H₄³⁺ as a chain of two pairs: a lower bound from the local energy of a combination of Slater functions

An electron moves around these fixed nuclei, with positions (x, y, z) in bohr:
  1: charge 1 at (0, 0, −1.4)
  2: charge 1 at (0, 0, −0.6)
  3: charge 1 at (0, 0, 0.6)
  4: charge 1 at (0, 0, 1.4)
E is the ground-state energy. In atomic units, without the constant repulsion between the nuclei, H = −∇²/2 + V, where V is the sum over the nuclei of −(charge)/(distance from the nucleus). Write Δ for ∇².
A variational calculation with many Gaussians gives E ≈ −2.8833 (computed). The task is to prove a lower bound without a basis set.

Terms that are alike share a coefficient, and are written as sums:
  Σ is over all the nuclei
  Σ_A is over nuclei 1 and 4
  Σ_B is over nuclei 2 and 3
  Σ_K is over the pairs (1, 2) and (4, 3), 0.80 apart
  Σ_L is over the pair (2, 3), 1.2 apart
Inside a sum, a is the electron's distance from the first nucleus and b from the second. So |∇a| = 1 and Δa = 2/a, and c = ∇a·∇b is the cosine of the angle between the directions to the two nuclei. Also r² = x² + y² + z².

For a positive function P, which may have cusps but no kink across a surface, the local energy of φ = P is
  W = Hφ/φ = V − ΔP/(2P).
For any state ψ, integration by parts gives ⟨ψ|H − W|ψ⟩ = ∫|∇ψ − ψ∇φ/φ|²/2 ≥ 0, so E ≥ inf W (Barta's inequality). If P is a linear combination of fixed functions, W ≥ a given bound is one linear constraint on the coefficients for each point, so the best bound comes from linear programs, and needs no integrals. Only a few constraints are active. Adding a multiple of f to P changes W at the rate ((V − W)f − Δf/2)/P. The sum of these rates, weighted by the active constraints' Lagrange multipliers, is the rate at which the best bound starts to change, so it gives the coefficient's sign. The exception is an f that outgrows P far away, as a negative coefficient would then make P negative. Limits are for ε → 0⁺. Where W diverges, the constraint is that its leading coefficient is not negative, and the rates are those of that coefficient. The rates use the printed coefficients. Multipliers and optimized values are only computed. The multipliers add up to 1, apart from those where W diverges, and negligible ones are left out. “Proved” means that P > 0 and W ≥ the bound were verified for all configurations by interval arithmetic on boxes, with 1/r as a coordinate far away, and with each pole bounded through its coefficient. Proved bounds are rounded down, and the gaps and their percentages come from the bounds and E as printed.

Far away, W tends to −k²/2 if P falls off as exp(−kr), so the bound can only approach E if k ≤ √(−2E) ≈ 2.40. Start with equal orbitals on all the nuclei, P = Σ(exp(−2.1a)). At a nucleus, W has a pole with coefficient 2.1/P minus the charge. For one nucleus of each kind:
  nucleus 1: P ≈ 1.204, coefficient 0.744
  nucleus 2: P ≈ 1.282, coefficient 0.638
No pole is negative, and E ≥ −3.79 is proved, which leaves a gap of 0.91 to the computed E. W is lowest at (0, 0, 0), 0.60 from nuclei 2 and 3, which is constraint (1).

Each new term comes from a scan of simple ones, with exponents and constants sized from the variational calculation. Every candidate in turn is added, with all the coefficients roughly optimized, and is set aside if that fails or makes them very large. One of the rest is picked by how close its bound comes to the computed E, with a penalty for a long formula. The other candidates shown are sampled afterwards, favouring those that gain, but leaving out any that beat it or nearly tie. Pairs of the candidates shown are tried too, though some may be skipped. A pair is kept only if it looks clearly better than those tried that include the term picked and have no tiny coefficient. The search also tries dropping a term that it added earlier. These tries are reported only when they are adopted.

Round 1. About 60 candidates are tried for a term βf, including these:
  f = Σ_K((a + b)² exp(−1.05a − 1.05b)), Δf = Σ_K((4(a + b)/a − 2.1(a + b)²/a + 4(a + b)/b − 2.1(a + b)²/b + 4(1 + c) − 8.4(1 + c)(a + b) + 2.205(1 + c)(a + b)²) exp(−1.05a − 1.05b)). It outgrows P far away, so β ≥ 0.
  f = Σ_L(ab exp(−3a − 3b)), Δf = Σ_L((2a/b + 2b/a − 6a(2 + c) − 6b(2 + c) + 2c + 18ab(1 + c)) exp(−3a − 3b)).
  f = Σ_L(exp(−1.05a − 1.05b)), Δf = Σ_L((−2.1/a − 2.1/b + 2.205(1 + c)) exp(−1.05a − 1.05b)).
  f = Σ_L((a² − b²) exp(−3a) + (b² − a²) exp(−3b)), Δf = Σ_L((−18a + 6b²/a + 9a² − 9b² + 12bc) exp(−3a) + (6a²/b − 18b − 9a² + 12ac + 9b²) exp(−3b)).
  f = Σ_L(b exp(−2.1a) + a exp(−2.1b)), Δf = Σ_L((2/b − 4.2b/a + 4.41b − 4.2c) exp(−2.1a) + (2/a − 4.2a/b + 4.41a − 4.2c) exp(−2.1b)). It outgrows P far away, so β ≥ 0.
With all the coefficients optimized again:
  f | rate at (1) | best β | bound
  Σ_K((a + b)² exp(−1.05a − 1.05b)) | 0.19 | 0.16 | −3.76
  Σ_L(ab exp(−3a − 3b)) | 0.091 | 6.5 | −3.51
  Σ_L(exp(−1.05a − 1.05b)) | 1.1 | 0.68 | −3.33
  Σ_L((a² − b²) exp(−3a) + (b² − a²) exp(−3b)) | 3.5 | 0.082 | −3.49
  Σ_L(b exp(−2.1a) + a exp(−2.1b)) | −3.0 | no gain (meaning under about 1% of what is left to gain)
Keep Σ_L(exp(−1.05a − 1.05b)), so that P = Σ(exp(−2.1a)) + β Σ_L(exp(−1.05a − 1.05b)).
With β = 0.7, E ≥ −3.34 is proved, which leaves a gap of 0.46.
At the optimum, the active constraints are:
  (1) (0, 0, 1), 0.40 from nuclei 3 and 4: multiplier 0.62
  (2) (0.6, 0, 0), 0.85 from nuclei 2 and 3: multiplier 0.38

Round 2. About 60 candidates are tried for a term γf, including these:
  f = Σ_B(exp(−2.1a)/(1 + a)), Δf = Σ_B((−4.2/(a(1 + a)) + 4.41/(1 + a) − 2/(a(1 + a)²) + 4.2/(1 + a)² + 2/(1 + a)³) exp(−2.1a)).
  f = Σ_K((a − b)² exp(−1.05a − 1.05b)), Δf = Σ_K((4(a − b)/a − 2.1(a − b)²/a − 4(a − b)/b − 2.1(a − b)²/b + 4(1 − c) + 2.205(1 + c)(a − b)²) exp(−1.05a − 1.05b)).
  f = Σ_A(a exp(−3a)), Δf = Σ_A((2/a − 12 + 9a) exp(−3a)).
  f = Σ_B(a² exp(−2.1a)), Δf = Σ_B((6 − 12.6a + 4.41a²) exp(−2.1a)). It outgrows P far away, so γ ≥ 0.
  f = Σ_A(a exp(−6a)), Δf = Σ_A((2/a − 24 + 36a) exp(−6a)).
  f = Σ_L(exp(−2.1a − 1.05b) + exp(−1.05a − 2.1b)), Δf = Σ_L((−4.2/a − 2.1/b + 1.1025(5 + 4c)) exp(−2.1a − 1.05b) + (−2.1/a − 4.2/b + 1.1025(5 + 4c)) exp(−1.05a − 2.1b)).
With all the coefficients optimized again:
  f | rates at (1), (2) | weighted sum | best γ | bound
  Σ_B(exp(−2.1a)/(1 + a)) | −0.023, −0.29 | −0.12 | −0.16 | −3.32
  Σ_K((a − b)² exp(−1.05a − 1.05b)) | −1.8, 0.097 | −1.1 | −1.0 | −3.06
  Σ_A(a exp(−3a)) | 0.18, −0.079 | 0.082 | 0.84 | −3.29
  Σ_B(a² exp(−2.1a)) | −0.74, 0.32 | −0.34 | no gain
  Σ_A(a exp(−6a)) | 0.11, −0.0067 | 0.066 | 0.38 | −3.32
  Σ_L(exp(−2.1a − 1.05b) + exp(−1.05a − 2.1b)) | −0.23, 0.16 | −0.082 | −0.15 | −3.32
Keep Σ_K((a − b)² exp(−1.05a − 1.05b)), so that P = Σ(exp(−2.1a)) + β Σ_L(exp(−1.05a − 1.05b)) + γ Σ_K((a − b)² exp(−1.05a − 1.05b)).
With γ = −1 and β = 3.5, E ≥ −3.063 is proved, which leaves a gap of 0.18.

Round 3. About 55 candidates are tried for a term δf, including these:
  f = Σ_K(exp(−2.1a)/(3 + b)), Δf = Σ_K((−4.2/(a(3 + b)) + 4.41/(3 + b) − 2/(b(3 + b)²) + 4.2c/(3 + b)² + 2/(3 + b)³) exp(−2.1a)).
  f = Σ_L(exp(−1.5a − 1.5b)), Δf = Σ_L((−3/a − 3/b + 4.5 + 4.5c) exp(−1.5a − 1.5b)).
  f = Σ_B(a exp(−2.1a)), Δf = Σ_B((2/a − 8.4 + 4.41a) exp(−2.1a)). It outgrows P far away, so δ ≥ 0.
  f = Σ_K(exp(−2.1a − 1.05b)), Δf = Σ_K((−4.2/a − 2.1/b + 1.1025(5 + 4c)) exp(−2.1a − 1.05b)).
  f = Σ_L(exp(−3a − 3b)), Δf = Σ_L((−6/a − 6/b + 18 + 18c) exp(−3a − 3b)).
  f = Σ_L(exp(−2.1a − 1.05b) + exp(−1.05a − 2.1b)).
With all the coefficients optimized again:
  f | best δ | bound
  Σ_K(exp(−2.1a)/(3 + b)) | 0.62 | −3.059
  Σ_L(exp(−1.5a − 1.5b)) | −3.1 | −2.964
  Σ_B(a exp(−2.1a)) | 0.25 | −3.023
  Σ_K(exp(−2.1a − 1.05b)) | −0.21 | −3.057
  Σ_L(exp(−3a − 3b)) | −3.1 | −3.019
  Σ_L(exp(−2.1a − 1.05b) + exp(−1.05a − 2.1b)) | −0.99 | −2.992
Keep Σ_L(exp(−1.5a − 1.5b)), so that P = Σ(exp(−2.1a)) + β Σ_L(exp(−1.05a − 1.05b)) + γ Σ_K((a − b)² exp(−1.05a − 1.05b)) + δ Σ_L(exp(−1.5a − 1.5b)).
With δ = −3.1, γ = −0.84 and β = 5.03, E ≥ −2.965 is proved, which leaves a gap of 0.082.
At the optimum, the active constraints are:
  (1) (0.5, 0, 0.7), 0.51 from nucleus 3: multiplier 0.69
  (2) (0.29, 0, 0.55), 0.29 from nucleus 3: multiplier 0.29
  (3) (0, 0, 0.42), 0.18 from nucleus 3: multiplier 0.02

Round 4. So far k = 2.1. Try other values in P = Σ(exp(−ka)) + β Σ_L(exp(−0.5ka − 0.5kb)) + γ Σ_K((a − b)² exp(−0.5ka − 0.5kb)) + δ Σ_L(exp(−1.5a − 1.5b)), optimizing the coefficients for each:
  k = 1.7: −3.172
  k = 1.9: −3.059
  k = 2: −3.008
  k = 2.1: −2.964
  k = 2.2: −2.979
  k = 2.4: −3.203
So k stays at 2.1.

Round 5. About 55 candidates are tried for a term ηf, including these:
  f = Σ_L((a² − b²) exp(−6a) + (b² − a²) exp(−6b)), Δf = Σ_L((−36a + 12b²/a + 36a² − 36b² + 24bc) exp(−6a) + (12a²/b − 36b − 36a² + 24ac + 36b²) exp(−6b)).
  f = Σ_K(exp(−3a − 3b)), Δf = Σ_K((−6/a − 6/b + 18 + 18c) exp(−3a − 3b)).
  f = Σ_K(exp(−2.1a)/(1 + b)), Δf = Σ_K((−4.2/(a(1 + b)) + 4.41/(1 + b) − 2/(b(1 + b)²) + 4.2c/(1 + b)² + 2/(1 + b)³) exp(−2.1a)).
  f = z² exp(−3√(1 + r²)), Δf = (2 + 9r²z²/(1 + r²) + 3r²z²/((1 + r²)√(1 + r²)) − 21z²/√(1 + r²)) exp(−3√(1 + r²)).
  f = z² exp(−3√(2 + r²)), Δf = (2 + 9r²z²/(2 + r²) + 3r²z²/((2 + r²)√(2 + r²)) − 21z²/√(2 + r²)) exp(−3√(2 + r²)).
With all the coefficients optimized again:
  f | rates at (1), (2), (3) | weighted sum | best η | bound
  Σ_L((a² − b²) exp(−6a) + (b² − a²) exp(−6b)) | 0.44, 0.37, 0.83 | 0.43 | 0.011 | −2.960
  Σ_K(exp(−3a − 3b)) | −0.074, −0.054, −0.065 | −0.068 | −0.32 | −2.945
  Σ_K(exp(−2.1a)/(1 + b)) | −0.10, −0.15, −0.24 | −0.12 | −0.16 | −2.953
  z² exp(−3√(1 + r²)) | 0.020, 0.0069, −0.0082 | 0.016 | 2.7 | −2.928
  z² exp(−3√(2 + r²)) | 0.0049, −0.00061, −0.0052 | 0.0031 | 11 | −2.940
Keep z² exp(−3√(1 + r²)), so that P = Σ(exp(−2.1a)) + β Σ_L(exp(−1.05a − 1.05b)) + γ Σ_K((a − b)² exp(−1.05a − 1.05b)) + δ Σ_L(exp(−1.5a − 1.5b)) + ηz² exp(−3√(1 + r²)).
With η = 2.74, δ = −2.75, γ = −0.8 and β = 4.77, E ≥ −2.929 is proved, which leaves a gap of 0.046.

In all, P = Σ(exp(−2.1a)) + 4.77 Σ_L(exp(−1.05a − 1.05b)) − 0.8 Σ_K((a − b)² exp(−1.05a − 1.05b)) − 2.75 Σ_L(exp(−1.5a − 1.5b)) + 2.74z² exp(−3√(1 + r²))
gives E ≥ −2.929. The gap is 1.6% of the binding energy, −E.